10 repelling beads joined by 9 springs into a star with arms of 1, 2, 2, 2 and 2 springs

Classical beads a to j move in three dimensions. Each of the springs ab, bc, cd, ce, cg, ci, ef, gh, ij has the energy r²/2, and each of the 45 pairs of beads adds 1/r, r being their distance. Springs can cross. Enclose the lowest energy E₀.

Bounds are rounded outwards (lower ones down, upper ones up), the best c down, and energies in other dimensions up. Unless stated otherwise, gaps come from the printed bounds.

For any w > 0, 1/r ≥ m(w) − wr²/2 with m = (3/2)w^(1/3), and equality at w = 1/r³. Giving each pair a weight w leaves Σ m(w) plus a quadratic form in the positions, with the matrix Ω = L − L(w), where L is the springs' graph Laplacian and L(w) that of the weights. So Ω ⪰ 0 proves E₀ ≥ Σ m(w).

Equal weights. The degrees are 1, 2, 5, 1, 2, 1, 2, 1, 2, 1, and det(λ − L) = λ(λ − 2)(λ² − 3λ + 1)³(λ² − 7λ + 5). Its lowest nonzero root, 0.38197, must cover the eigenvalue 10w of L(w), so w = 0.03819 (rounded down) and E₀ ≥ 22.73.

Paths. There are 9, 14, 16, 6 pairs at graph distances D = 1, 2, 3, 4. Try w = c/D³. By Cauchy–Schwarz a pair's r² is at most D times the sum of r² along a shortest path, so it loads each spring there by c/D², shared equally among such paths. The loads, divided by c, are
bc ce cg ci: 1 + 5/4 + 7/9 + 3/16 = 3.2153
cd: 1 + 4/4 + 4/9 = 2.4444
ab ef gh ij: 1 + 1/4 + 4/9 + 3/16 = 1.8819
Loads up to 1 keep Ω ⪰ 0, so c ≈ 0.3110. The unrounded c gives m ≈ 1.0163, 0.5081, 0.3388, 0.2541 and E₀ ≥ 23.20. Testing Ω directly allows c = 0.4364, for 25.97.

Free weights. E is convex in the Gram matrix of the beads, so its minimum in 9 dimensions is easy to find, and its unrounded distances give the best w, here rounded down.
pairs | D | r | w | m | r in 3D
ab ef gh ij | 1 | 1.214 | 0.559 | 1.2356 | 1.22
bc ce cg ci | 1 | 1.602 | 0.243 | 0.9360 | 1.59–1.62
cd | 1 | 1.328 | 0.426 | 1.1287 | 1.31
ac cf ch cj | 2 | 2.815 | 0.0448 | 0.5327 | 2.81–2.83
bd de dg di | 2 | 2.252 | 0.0875 | 0.6659 | 1.98–2.90
be bg bi eg ei gi | 2 | 2.575 | 0.0585 | 0.5823 | 2.38–2.79
ad df dh dj | 3 | 3.306 | 0.0276 | 0.4533 | 2.98–4.12
ae ag ai bf bh bj eh ej fg fi gj hi | 3 | 3.626 | 0.0209 | 0.4132 | 3.38–3.88
af ah aj fh fj hj | 4 | 4.533 | 0.0107 | 0.3305 | 4.22–4.88
Ω has the diagonal 0.274, 0.872, 3.423, 0.114, 0.872, 0.274, 0.872, 0.274, 0.872, 0.274, and exact elimination finds only the positive pivots 0.274, 0.162, 0.520, 0.003, 0.546, 0.001, 0.411, 0.001, 0.006. So E₀ ≥ 26.85. Weights of 14 digits (<0.01 s) give 26.87, and with the best of 150 descents in 3D,
26.87 ≤ E₀ ≤ 27.05.

Relative to the upper bound, the gap is 16% with equal weights, 14% with paths, 4.0% with the best c and 0.67% with free weights. The relaxed optimum spans 4 dimensions (numerically), with Σx² = 13.6, 13.6, 13.6, 2.67 along its principal axes. The trial has Σx² = 15.8, 15.8, 12.3. Of the gap, from unrounded values, 0.2% is the quadratic form Ω, and the tangents lose 99.8%, led by the rows of bd (46.1%), ad (21.9%) and ae (12.9%). The best energies found in 1D (35.20) and in 2D (27.59) obey the same bound.